Density-matrix bounds for silylethylene (H₃SiCHCH₂) as its Si–H5 and Si–H6 bonds stretch, (6e, 6o)

The model geometry is Cs, with these bond lengths in Å: C1–C2 1.32; Si–C2 1.88; C1–H1 1.08; C1–H2 1.08; C2–H3 1.08; Si–H4 1.46; Si–H5, Si–H6 1.47. Angles: C1–C2–Si 125°, H3–C2–Si 117°, H4–Si–C2 110°, H5–Si–C2 109°, H1–C1–C2 123°, H2–C1–C2 122°. Dihedrals: H5–Si–C2–C1 121°, C1–C2–Si–H4 0°, H1–C1–C2–Si 180°, H2–C1–C2–Si 0°, H3–C2–Si–H4 180°. From there Si–H5 and Si–H6 are set to r = 1.2, 1.47, 1.8, 2.1, 2.5, 2.9 and 3.7 Å, the pieces moving rigidly. At each point H is the Coulomb Hamiltonian of 6 electrons in the 6 natural orbitals of a ¹A′ CASSCF/6-31G solution, with 13 inner orbitals (12 a′, 1 a″) kept full. This finite model is defined by its integrals in double precision, and its lower bounds say nothing about the continuum.

Orbitals at 1.47 Å (Cs labels; main atomic weights):
1 (a′): σ(Si–H5, Si–H6); H5/H6 1s 50%, Si 3p 28%
2 (a″): σ(Si–H5, Si–H6); H5/H6 1s 55%, Si 3p 43%
3 (a″): π(C1–C2); C 2p 98%
4 (a″): π*(C1–C2); C1 2p 51%, C2 2p 47%
5 (a′): σ*(Si–H5, Si–H6); H5/H6 1s 45%, Si 3s 29%
6 (a″): σ*(Si–H5, Si–H6); Si 3p 53%, H5/H6 1s 40%

E(r) is H's lowest singlet eigenvalue, in millihartree (mEh) from −368.033 hartree. The correlation energy will mean its depth below the restricted Hartree–Fock solution of H that is reached from Φ, the closed-shell determinant of these orbitals with most weight in that state. How do the lower bounds hold up along this path, and do MP2 or coupled cluster fall below them?

Energy bounds are rounded outwards (lower ones down, upper ones up), and MP2, CCSD and CCSD(T) energies towards E. The bounds' gaps, and the percentages that follow, come from the printed numbers, and are rounded up where marked ≤.

⟨H⟩ is linear in the one- and two-electron density matrices (the moments), so its minimum under conditions that every state obeys is a lower bound, here certified in interval arithmetic. The minimizing moments are called the optimum. With annihilators a, occupations n = a†a and their total N, ⟨B†B⟩ ≥ 0 for any linear combination B of monomials aa (D), a†a† (Q) or a†a (G). For aaa (T1) or a†aa (T2), the three-electron terms cancel in ⟨B†B + BB†⟩ ≥ 0. The moments are spin-invariant, and obey the sum rules ⟨X(N − 6)⟩ = ⟨XS_z⟩ = 0 for X = 1 or a†a.

Full CI gives the trial state Ψ (¹A′), which is numerically exact, so the gaps below are the lower bounds' own slack.
r | natural occupations | weight of Φ | correlation energy | E ≤
1.2 Å | 1.99 1.99 1.91 0.09 0.01 0.01 | 0.94 | 54.1 | 38.463
1.47 Å | 1.98 1.98 1.91 0.09 0.02 0.02 | 0.94 | 59.4 | −59.225
1.8 Å | 1.96 1.95 1.91 0.09 0.05 0.04 | 0.91 | 72.5 | −30.216
2.1 Å | 1.92 1.92 1.89 0.11 0.10 0.06 | 0.87 | 90.3 | 28.473
2.5 Å | 1.91 1.82 1.76 0.26 0.16 0.08 | 0.77 | 125 | 99.062
2.9 Å | 1.91 1.70 1.54 0.48 0.28 0.08 | 0.62 | 172 | 144.431
3.7 Å | 1.95 1.91 1.02 0.98 0.09 0.04 | 0.48 | 291 | 169.245

Lower bounds, with each gap as a share of the correlation energy:
r | DQ | DQG | DQG+T1 | DQG+T1+T2
1.2 Å | 17.1 (39%) | 37.482 (1.8%) | 38.403 (0.11%) | 38.461 (≤ 0.0037%)
1.47 Å | −79.7 (34%) | −60.319 (1.8%) | −59.308 (0.14%) | −59.229 (0.0067%)
1.8 Å | −63.8 (46%) | −31.670 (2.0%) | −30.389 (0.24%) | −30.227 (0.015%)
2.1 Å | −22.7 (57%) | 26.496 (2.2%) | 28.153 (0.35%) | 28.447 (0.029%)
2.5 Å | −5.8 (84%) | 95.88 (2.5%) | 98.515 (0.44%) | 99.002 (0.048%)
2.9 Å | −45.4 (110%) | 140.56 (2.3%) | 143.829 (0.35%) | 144.347 (0.049%)
3.7 Å | −49 (75%) | 168.200 (0.36%) | 169.194 (0.018%) | 169.238 (0.0024%)
mean seconds | 0.06 | 0.1 | 0.2 | 0.8

Next is the DQG optimum, uncertified. An eigenvalue is the least value of a condition's mean square over B with coefficients of norm 1 (– if above −10⁻⁵).
r | DQG gap | largest difference from Ψ's occupations | T1 eigenvalue | T2 eigenvalue | gap closed by T1
1.2 Å | 0.981 | 0.0013 | −0.0015 | −0.0024 | 94%
1.47 Å | 1.094 | 0.0020 | −0.0022 | −0.0037 | 92%
1.8 Å | 1.454 | 0.0039 | −0.0043 | −0.0074 | 88%
2.1 Å | 1.977 | 0.0058 | −0.0077 | −0.012 | 84%
2.5 Å | 3.182 | 0.014 | −0.018 | −0.028 | 83%
2.9 Å | 3.871 | 0.031 | −0.033 | −0.051 | 84%
3.7 Å | 1.045 | 0.0061 | −0.011 | −0.017 | 95%

At 1.47 Å, Ψ has the leading weights |222000⟩ 0.935, |220200⟩ 0.044, |112011⟩ 0.0079 (digits are occupations of that point's natural orbitals, in order). The DQG optimum violates T2, for example on orbitals 1, 2 [σ(Si–H5, Si–H6)] and 5, 6 [σ*(Si–H5, Si–H6)]. Take B₁ = a†₆↓a₅↑a₂↓ and B₂ = a†₅↓a₅↑a₁↓ (braces are anticommutators).
rounded mean of | Ψ | DQG
{B₁†, B₁} = n₂↓n₅↑(1−n₆↓) + (1−n₂↓)(1−n₅↑)n₆↓ = n₆↓ + n₂↓n₅↑ − n₂↓n₆↓ − n₅↑n₆↓ | 0.0070 | 0.0078
{B₂†, B₂} = n₁↓n₅↑(1−n₅↓) + (1−n₁↓)(1−n₅↑)n₅↓ | 0.0043 | 0.0019
{B₁†, B₂} = −[n₅↑ + (1−n₅↑)]a†₂↓a†₅↓a₆↓a₁↓ = −a†₂↓a†₅↓a₆↓a₁↓ | −0.0052 | −0.0053
In the last column the cross term's size exceeds the Cauchy–Schwarz limit √(0.0078×0.0019) = 0.0038. For B = B₁ + 2B₂, ⟨B†B + BB†⟩ = 0.0078 + 4×0.0019 − 4×0.0053 = −0.0058, against 0.0034 in Ψ. Alone, this 2×2 block gives E ≥ −60.139, closing 16% of the gap.

That optimum also violates T1, for example on orbitals 1, 2 [σ(Si–H5, Si–H6)] and 5 [σ*(Si–H5, Si–H6)]. Take B₁ = a₅↑a₂↓a₂↑ and B₂ = a₅↑a₁↓a₁↑.
rounded mean of | Ψ | DQG
{B₁†, B₁} = n₂↑n₂↓n₅↑ + (1−n₂↑)(1−n₂↓)(1−n₅↑) = 1 − n₂↑ − n₂↓ − n₅↑ + n₂↑n₂↓ + n₂↑n₅↑ + n₂↓n₅↑ | 0.0069 | 0.0079
{B₂†, B₂} = n₁↑n₁↓n₅↑ + (1−n₁↑)(1−n₁↓)(1−n₅↑) | 0.0047 | 0.0029
{B₁†, B₂} = [n₅↑ + (1−n₅↑)]a†₂↑a†₂↓a₁↓a₁↑ = a†₂↑a†₂↓a₁↓a₁↑ | 0.0053 | 0.0060
In the last column the cross term's size exceeds the Cauchy–Schwarz limit √(0.0079×0.0029) = 0.0048. For B = B₁ − 2B₂, ⟨B†B + BB†⟩ = 0.0079 + 4×0.0029 − 4×0.0060 = −0.0045, against 0.0045 in Ψ. Alone, this 2×2 block gives E ≥ −60.224, closing 8.7% of the gap.

At 2.9 Å, where the DQG gap is largest in mEh, Ψ has the leading weights |222000⟩ 0.623, |211110⟩ 0.131, |220200⟩ 0.094. The DQG optimum violates T1, for example on orbitals 2, 3 [σ(Si–H5, Si–H6)] and 4 [σ*(Si–H5, Si–H6)]. Take B₁ = a₃↓a₃↑a₂↑ and B₂ = a₄↓a₄↑a₂↑.
rounded mean of | Ψ | DQG
{B₁†, B₁} = n₂↑n₃↑n₃↓ + (1−n₂↑)(1−n₃↑)(1−n₃↓) = 1 − n₂↑ − n₃↑ − n₃↓ + n₂↑n₃↑ + n₂↑n₃↓ + n₃↑n₃↓ | 0.676 | 0.677
{B₂†, B₂} = n₂↑n₄↑n₄↓ + (1−n₂↑)(1−n₄↑)(1−n₄↓) | 0.104 | 0.070
{B₁†, B₂} = [n₂↑ + (1−n₂↑)]a†₃↑a†₃↓a₄↓a₄↑ = a†₃↑a†₃↓a₄↓a₄↑ | −0.264 | −0.247
In the last column the cross term's size exceeds the Cauchy–Schwarz limit √(0.677×0.070) = 0.218. For B = B₁ + 3B₂, ⟨B†B + BB†⟩ = 0.677 + 9×0.070 − 6×0.247 = −0.175, against 0.028 in Ψ. Alone, this 2×2 block gives E ≥ 140.87, closing 8.0% of the gap.

That optimum also violates T2, for example on orbitals 2, 3 [σ(Si–H5, Si–H6)] and 6 [π*(C1–C2)]. Take B₁ = a†₂↓a₆↑a₃↑ and B₂ = a†₃↓a₆↑a₂↑.
rounded mean of | Ψ | DQG
{B₁†, B₁} = (1−n₂↓)n₃↑n₆↑ + n₂↓(1−n₃↑)(1−n₆↑) = n₂↓ − n₂↓n₃↑ − n₂↓n₆↑ + n₃↑n₆↑ | 0.125 | 0.147
{B₂†, B₂} = n₂↑(1−n₃↓)n₆↑ + (1−n₂↑)n₃↓(1−n₆↑) | 0.054 | 0.038
{B₁†, B₂} = −[n₆↑ + (1−n₆↑)]a†₃↑a†₃↓a₂↓a₂↑ = −a†₃↑a†₃↓a₂↓a₂↑ | −0.075 | −0.087
In the last column the cross term's size exceeds the Cauchy–Schwarz limit √(0.147×0.038) = 0.075. For B = B₁ + 2B₂, ⟨B†B + BB†⟩ = 0.147 + 4×0.038 − 4×0.087 = −0.049, against 0.041 in Ψ. Alone, this 2×2 block gives E ≥ 140.58, closing 0.5% of the gap.

At 3.7 Å, Ψ has the leading weights |222000⟩ 0.476, |220200⟩ 0.457, |202020⟩ 0.020. The DQG optimum violates T1, for example on orbitals 1 [on Si], 3 [nonbonding] and 6 [mixed]. For B = a₆↓a₃↑a₁↑, {B†, B} = n₁↑n₃↑n₆↓ + (1−n₁↑)(1−n₃↑)(1−n₆↓) = 1 − n₁↑ − n₃↑ − n₆↓ + n₁↑n₃↑ + n₁↑n₆↓ + n₃↑n₆↓ has the mean 0.003 in Ψ, but −0.003 in that optimum. Alone, this inequality gains next to nothing.

MP2, CCSD (iterated from the CISD amplitudes) and CCSD(T) are floating-point values for the same H, on the restricted Hartree–Fock solution that Φ relaxes to. A value below a lower bound is marked with the first rung that shows it. Unmarked values lie above E.
r | HOMO–LUMO gap (hartree) | MP2 | CCSD | CCSD(T)
1.2 Å | 0.60 | 59.7 | 38.516 | 38.479
1.47 Å | 0.59 | −35.0 | −59.135 | −59.193
1.8 Å | 0.57 | 1.1 | −29.99 | −30.127
2.1 Å | 0.50 | 69.7 | 29.05 | 28.70
2.5 Å | 0.36 | 160.0 | 101.1 | 99.85
2.9 Å | 0.26 | 230.6 | 150.6 | 146.35
3.7 Å | 0.11 | 155.1 < DQG | 169.222 < DQG+T1+T2 | 168.14 < DQG
MP2 is below this H's exact energy at 3.7 Å, by at least 169.238 − 155.1 = 14.138 mEh (4.9% of the correlation energy). CCSD is below this H's exact energy at 3.7 Å, by at least 169.238 − 169.222 = 0.016 mEh (0.0055% of the correlation energy). CCSD(T) is below this H's exact energy at 3.7 Å, by at least 169.238 − 168.14 = 1.098 mEh (0.38% of the correlation energy).

One point's lower bound and another's upper bound enclose E(3.7 Å) − E(1.47 Å), which the trial energies put at 228.47.
conditions | at least | at most | width over that
DQG | 168.200 − (−59.225) = 227.425 | 169.245 − (−60.319) = 229.564 | 0.94%
DQG+T1 | 169.194 − (−59.225) = 228.419 | 169.245 − (−59.308) = 228.553 | 0.059%
DQG+T1+T2 | 169.238 − (−59.225) = 228.463 | 169.245 − (−59.229) = 228.474 | 0.0048%
DQG proves that 1.47 Å is the lowest of these points in this orbital space, whereas DQ cannot rule out 1.8 Å.